A moment hierarchy for spins 5/2 on a triangulated polyhedron with 16 vertices

All 16 sites have spin s = 5/2. H = Σ J Sᵢ·Sⱼ over 42 bonds:
J = 1 on the path 1–2–…–16, 1–3, 1–5, 1–6, 2–4, 2–5, 3–6, 3–14, 3–15, 4–8, 4–14, 5–7, 5–8, 6–15, 7–9, 7–11, 7–15, 8–13, 8–14, 9–11, 9–13, 10–12, 10–13, 11–15, 11–16, 12–16, 13–16, 14–16
It has 2.8×10¹² states and 8 site symmetries. Enclose its ground-state energy E₀.

Bounds are rounded outwards (lower ones down, upper ones up). Gaps and percentages come from the printed bounds.

Luttinger–Tisza. As a matrix, J + diag(μ) ⪰ 0 for μ = 2.06 on {1,2,10,12}, 2.4 on {3,5,11,13}, 2.38 on {4,6,9,16} and 2.23 on {7,8,14,15}. Then H + ½Σ μSᵢ² is a sum of squares, and E₀ ≥ −½Σ μ s(s+1) = −½(4×2.06×8.75 + 4×2.4×8.75 + 4×2.38×8.75 + 4×2.23×8.75) ≥ −158.73. With s² instead, unentangled states have ⟨H⟩ ≥ −113.38.

Or split H into solvable pieces and their symmetry images, and add up the minima. S(A) sums the spins on the sites A:
  0.25 S(1,2,3)² ≥ 0.25×(1/2)×(3/2) = 0.1875; likewise S(1,2,5)², S(10,11,12)² and S(10,12,13)²
  0.25 S(1,3,6)² ≥ 0.25×(1/2)×(3/2) = 0.1875 [8 images]
  0.25 S(3,4,14)² ≥ 0.25×(1/2)×(3/2) = 0.1875 [8 images]
  0.25 S(3,14,15)² ≥ 0.25×(1/2)×(3/2) = 0.1875; likewise S(5,7,8)², S(7,11,15)² and S(8,13,14)²
  0.25 S(4,8,14)² ≥ 0.25×(1/2)×(3/2) = 0.1875; likewise S(6,7,15)², S(7,8,9)² and S(14,15,16)²
Pairs in several pieces get their full J: 2×0.5 = 1 on 1–2, 1–3, 1–6, 3–4, 3–14, 4–8, 7–8 (and pairs equivalent by symmetry). Subtract the squares' s(s+1) terms, 21×8.75 = 183.75. So E₀ ≥ 4×0.1875 + 8×0.1875 + 8×0.1875 + 4×0.1875 + 4×0.1875 − 183.75 = −178.5.

Matrix-product states of spin 1 keeping 10, 30, 100 and 300 multiplets (52 s) certify E₀ ≤ −121.77, −126.41, −128.84 and −129.52. From below, minimize ⟨H⟩ over moments that obey ⟨O†O⟩ ≥ 0 for O in a growing span of operators, and two commutator conditions that any ground state meets. Quadratics are Sᵢ·Sⱼ, Sᵢ×Sⱼ and the symmetric traceless tensors SᵢᵃSⱼᵇ (also with i = j). Gaps are relative to the best trial energy, −129.52:
  the identity and the 16 spins, which is Luttinger–Tisza with the best μ (23 moments, <0.1 s): E₀ ≥ −158.63, gap 22%
  + quadratics on the 42 bonds (408 moments, 0.3 s): E₀ ≥ −135.68, gap 4.8%
  + quadratics on 96 pairs within distance 2 (969 moments, 2 s): E₀ ≥ −133.81, gap 3.3%
  + quadratics on all 120 pairs (1031 moments, 2 s): E₀ ≥ −133.60, gap 3.2%
  + ⟨[H, Sᵢ·Sⱼ×Sₖ]⟩ = 0 (1031 moments, 2 s): E₀ ≥ −133.40, gap 3.0%
  + ⟨[O†, [H, O]]⟩ ≥ 0 (1031 moments, 11 s): E₀ ≥ −132.91, gap 2.6%
So −8.307 ≤ E₀/16 ≤ −8.095. Entanglement gains at least −113.38 + 129.52 = 16.14, and the enclosure's width, 3.39, is 21% of that.

The quadratics gain 25.03 in reaching −133.60. That bound falls to −137.21 (14% of the gain lost) without Sᵢ·Sⱼ, falls to −154.67 (84% of the gain lost) without Sᵢ×Sⱼ and falls to −133.63 (under 1% of the gain lost) without the tensors.

Uncertified mean ⟨Sᵢ·Sⱼ⟩ in the last relaxation (trial state in brackets), for 58 of the 120 pairs:
  distance 1: −4.79 (−4.74) on 2 pairs like 1–2, −2.60 (−2.53) on 8 pairs like 1–3, −5.22 (−5.37) on 4 pairs like 1–6, −2.03 (−1.71) on 8 pairs like 3–4, −3.83 (−3.97) on 8 pairs like 3–14, −4.08 (−4.01) on 8 pairs like 4–8, −0.55 (−0.21) on 4 pairs like 7–8
  distance 2: 5.85 (5.85) on 4 pairs like 1–4
  distance 3: 0.26 (0.54) on 8 pairs like 1–9
  distance 4: 0.75 (0.93) on 4 pairs like 1–10
The pieces' gap of 38% arises as the trial state's unrounded correlations give 0.25 S(1,2,3)² ≈ 1.7 against 0.1875, 0.25 S(1,3,6)² ≈ 1.8 against 0.1875, 0.25 S(3,4,14)² ≈ 1.7 against 0.1875, 0.25 S(3,14,15)² ≈ 2.5 against 0.1875 and 0.25 S(4,8,14)² ≈ 2.4 against 0.1875.

With ⟨H⟩ at most the trial energy, quadratics and commutators certify that in any ground state ⟨Sᵢ·Sⱼ⟩, averaged over the 4 pairs like 7–8, is in [−5.19, 1.7], which leaves its sign open. Likewise S(S+1) ≤ 29.1, so the total spin is at most 4.